The shared deuteron in OCHCO⁺

In OCHCO⁺, let x be the part of the nuclei's displacement that changes sign when the deuteron moves from one C to the other, and y the accompanying part that does not, in mass-weighted units of 0.338 and 0.381 √u Å. In cm⁻¹, on the whole plane,

H = −147 ∂²/∂x² − 116 ∂²/∂y² + V(x) + 329(y − x²)², V = −487.4x² + 196.7x⁴.

The surface was fitted to MP2/def2-TZVPP energies near the valley, for |x| ≤ 1.25 (rms error 7 cm⁻¹); the rounded numbers define H. With other modes frozen and an approximate barrier, its splittings can be far from the molecule's. Bound the lowest levels that are even and odd in x, E₀ and E₁, and δ = E₁ − E₀. All claims are about this model, not about experiment.

Bounds, including intermediate ones, derived ones and any figure marked "at least", are rounded outwards (lower ones down, upper ones up). Percentages and values of δ come from the printed numbers.

The valley y = x² has minima of −301.9 at x = ±1.113. At each x, the motion in y is an oscillator with ground energy √(116·329) ≥ 195.356. Replacing it by that number lowers H (Brattsev and Epstein's form of the Born–Oppenheimer bound). The remaining −147 d²/dx² + V has certified levels above −59.495 and 123.532, so E₀ and E₁ are at least 135.861 and 318.888.

The same oscillator state, f(x)exp(−a(y − x²)²/2) with a = √(329/116), gives Born and Huang's upper bounds. Its dependence on x adds 2·147·ax² ≤ 495.2x² to V, and the levels are at most 369.673 and 817.218. Holding the Gaussian at y = 0.43 instead turns V into 60.8321 − 770.34x² + 525.7x⁴, and gives 253.058 and 573.942.

For a convergent lower bound, set aside 0.2 of the spring as a fixed oscillator:

329(y − x²)² = 65.8(y − 0.43)² + 263.2S² − (65.8/0.8)(x² − 0.43)², S = y − 0.43 − (x² − 0.43)/0.8.

V plus the negative term is about −33091.26 + 3474.64x² + 114.45(x² − 17)². So H is two oscillators, with quanta 1429.4 and 174.73, plus squares. Bazley and Fox's S² ≥ SPS, with P the projector on products of N states in x, of one parity, and L in y, and the like for the other square, leaves a finite matrix. The upper ends are Ritz values in (N + 1) × (L + 1) states. Past 8 × 6, each row is the tightest on E₀ of three sizes tried.

N × L | E₀ | E₁ | δ | time
3 × 2 | [−23580, 244] | [−22093, 490] | [−22337, 24070] | 30 ms
4 × 3 | [−20595, 234] | [−19085, 466] | [−19319, 21061] | 20 ms
6 × 4 | [−14484, 229] | [−13036, 462] | [−13265, 14946] | 30 ms
8 × 6 | [−8418, 227] | [−6997, 460] | [−7224, 8878] | 40 ms
11 × 8 | [226.38, 226.52] | [459.18, 459.32] | [232.66, 232.94] | 70 ms
11 × 14 | [226.48076, 226.48113] | [459.28423, 459.28440] | [232.80310, 232.80364] | 200 ms

This passes the adiabatic lower bound at 11 × 8. Relative to the zero-point energy 528, that bound is off by 17%, Born and Huang's by 27% and the fixed Gaussian's by 5.0%. For this model of OCHCO⁺ with a deuteron, the best bounds above give 232.80310 ≤ δ ≤ 232.80364. Differences of one-sided bounds are not bounds: the valley alone gives δ ≈ 183.027 (too low), Born and Huang's state gives δ ≈ 447.545 (too high) and the fixed Gaussian gives δ ≈ 320.884 (too high). E₀ lies above the saddle's energy plus the zero-point energy in y, by at least 31.

Gaps and ratios use the printed bounds unless stated. Intermediate decimals and uncertified values are each rounded from full precision.